A moment hierarchy for Fe₈ as a sulfide-bridged trigonal prism with both ends capped

Sites 1, 5, 6, 7, 8 are Fe²⁺ (s = 2); sites 2, 3, 4 are Fe³⁺ (s = 5/2). H = Σ J Sᵢ·Sⱼ over 15 bonds (model values, cm⁻¹):
J = 300 on 2–3, 2–4, 3–4
J = 200 on 1–2, 1–3, 1–4
J = 100 on 2–5, 3–6, 4–7, 5–6, 5–7, 5–8, 6–7, 6–8, 7–8
It has 675,000 states and 6 site symmetries. Enclose its ground-state energy E₀.

Bounds, including those in the coupled state's steps, are rounded outwards (lower ones down, upper ones up). Gaps and percentages come from the printed bounds.

Luttinger–Tisza. As a matrix, J + diag(μ) ⪰ 0 for μ = 141 on {1}, 381 on {2,3,4}, 224 on {5,6,7} and 88 on {8}. Then H + ½Σ μSᵢ² is a sum of squares, and E₀ ≥ −½Σ μ s(s+1) = −½(141×6 + 3×381×8.75 + 3×224×6 + 88×6) ≥ −7703.7. With s² instead, unentangled states have ⟨H⟩ ≥ −5373.9.

Or split H into solvable pieces and their symmetry images, and add up the minima. S(A) sums the spins on the sites A:
  100 S(1,2,3,4)² ≥ 100×(1/2)×(3/2) = 75
  50 S(5,6,7,8)² ≥ 0
  50 S(2,3,4)² ≥ 50×(1/2)×(3/2) = 37.5
  100 S₂·S₅ ≥ −100×2×(5/2 + 1) = −700; likewise S₃·S₆ and S₄·S₇
Pairs in several pieces get their full J: 200 + 100 = 300 on 2–3 (and pairs equivalent by symmetry). Subtract the squares' s(s+1) terms, 300×6 + 450×8.75 = 5737.5. So E₀ ≥ 75 + 37.5 − 3×700 − 5737.5 = −7725. Luttinger–Tisza's optimum would make 100 S(1,2,3,4)² ≈ 54, below its minimum.

From above, couple spins of sizes a and b to c (a ⊗ b → c), step by step. In a coupled state Sᵢ acts as gᵢS(A) (projection theorem), with g = 1 at first. Joining A to B adds the energy K times the product S(A)·S(B), where K = Σ J gᵢgⱼ over the bonds between them:
  Align S(1,7) to 4: g = 1/2.
  Align S(2,6) to 9/2: g = 4/9 for s = 2 and 5/9 for s = 5/2.
  S(2,6) with S₅, 9/2 ⊗ 2 → 5/2: product (8.75 − 24.75 − 6)/2 = −11, K = 100×(5/9) + 100×(4/9) = 100, energy −1100; g scales by (24.75 − 11)/8.75 = 11/7 and −4/7.
  S(2,5,6) with S₃, 5/2 ⊗ 5/2 → 1: product (2 − 8.75 − 8.75)/2 = −7.75, K = 300×(55/63) + 100×(44/63) = 20900/63, energy < −2571.03; g scales by 1/2 and 1/2.
  S(1,7) with S₈, 4 ⊗ 2 → 2: product (6 − 20 − 6)/2 = −10, K = 100×(1/2) = 50, energy −500; g scales by (20 − 10)/6 = 5/3 and −2/3.
  S(1,7,8) with S(2,3,5,6), 2 ⊗ 1 → 3: product (12 − 6 − 2)/2 = 2, K = 200×(55/126)×(5/6) + 200×(1/2)×(5/6) + 100×(−2/7)×(5/6) + 100×(22/63)×(5/6) + 100×(−2/3)×(−2/7) + 100×(−2/3)×(22/63) = 1100/7, energy 2200/7; g scales by (6 + 2)/12 = 2/3 and 1/3.
  S(1,2,3,5,6,7,8) with S₄, 3 ⊗ 5/2 → 1/2: product (0.75 − 12 − 8.75)/2 = −10, K = 200×(5/9) + 300×(55/378) + 300×(1/6) + 100×(5/9) = 16400/63, energy < −2603.17.
So E₀ ≤ −1100 − 2571.03 − 500 + 2200/7 − 2603.17 < −6459.9, with S = 1/2.

Matrix-product states of spin 1/2 keeping 10, 30, 100 and 119 multiplets (2 s) certify E₀ ≤ −6643.4, −6679.6, −6718.0 and −6718.0. From below, minimize ⟨H⟩ over moments that obey ⟨O†O⟩ ≥ 0 for O in a growing span of operators, and two commutator conditions that any ground state meets. Quadratics are Sᵢ·Sⱼ, Sᵢ×Sⱼ and the symmetric traceless tensors SᵢᵃSⱼᵇ (also with i = j). Gaps are relative to the best trial energy, −6718.0:
  the identity and the 8 spins, which is Luttinger–Tisza with the best μ (9 moments, <0.1 s): E₀ ≥ −7694.4, gap 15%
  + quadratics on the 15 bonds (78 moments, <0.1 s): E₀ ≥ −6897.8, gap 2.7%
  + quadratics on 27 pairs within distance 2 (100 moments, 0.2 s): E₀ ≥ −6880.8, gap 2.4%
  + quadratics on all 28 pairs (100 moments, 0.2 s): E₀ ≥ −6876.6, gap 2.4%
  + ⟨[H, Sᵢ·Sⱼ×Sₖ]⟩ = 0 (100 moments, 0.1 s): E₀ ≥ −6870.6, gap 2.3%
  + ⟨[O†, [H, O]]⟩ ≥ 0 (100 moments, 0.5 s): E₀ ≥ −6845.2, gap 1.9%
  + Sᵢ(Sⱼ·Sₖ) and Sᵢ·Sⱼ×Sₖ on connected sites (556 moments, 1 s): E₀ ≥ −6770.5, gap 0.78%
So −846.32 ≤ E₀/8 ≤ −839.75. Entanglement gains at least −5373.9 + 6718 = 1344.1 cm⁻¹, and the enclosure's width, 52.5, is 3.9% of that.

The quadratics gain 817.8 in reaching −6876.6. That bound falls to −6945.2 (8% of the gain lost) without Sᵢ·Sⱼ, falls to −7592.5 (88% of the gain lost) without Sᵢ×Sⱼ and falls to −6877.9 (under 1% of the gain lost) without the tensors.

Uncertified mean ⟨Sᵢ·Sⱼ⟩ in the last relaxation (trial state in brackets), for 25 of the 28 pairs:
  distance 1: −1.53 (−1.36) on 3 pairs like 1–2, −3.43 (−3.54) on 3 pairs like 2–3, −5.62 (−5.48) on 3 pairs like 2–5, −1.96 (−1.87) on 3 pairs like 5–6, −1.64 (−1.72) on 3 pairs like 5–8
  distance 2: 1.26 (1.27) on 3 pairs like 1–5, 2.00 (1.97) on 6 pairs like 2–6
  distance 3: −4.84 (−4.39) on 1–8
The pieces' gap of 15% arises as the trial state's unrounded correlations give 100 S(1,2,3,4)² ≈ 288 against 75, 50 S(5,6,7,8)² ≈ 123 against 0, 50 S(2,3,4)² ≈ 252 against 37.5 and 100 S₂·S₅ ≈ −548 against −700.

With ⟨H⟩ at most the trial energy, quadratics and commutators certify that in any ground state ⟨Sᵢ·Sⱼ⟩, averaged over the 3 pairs like 1–2, is in [−2.14, −0.74], out of [−7, 5]. Likewise S(S+1) ≤ 6.3, so the total spin is at most 3/2.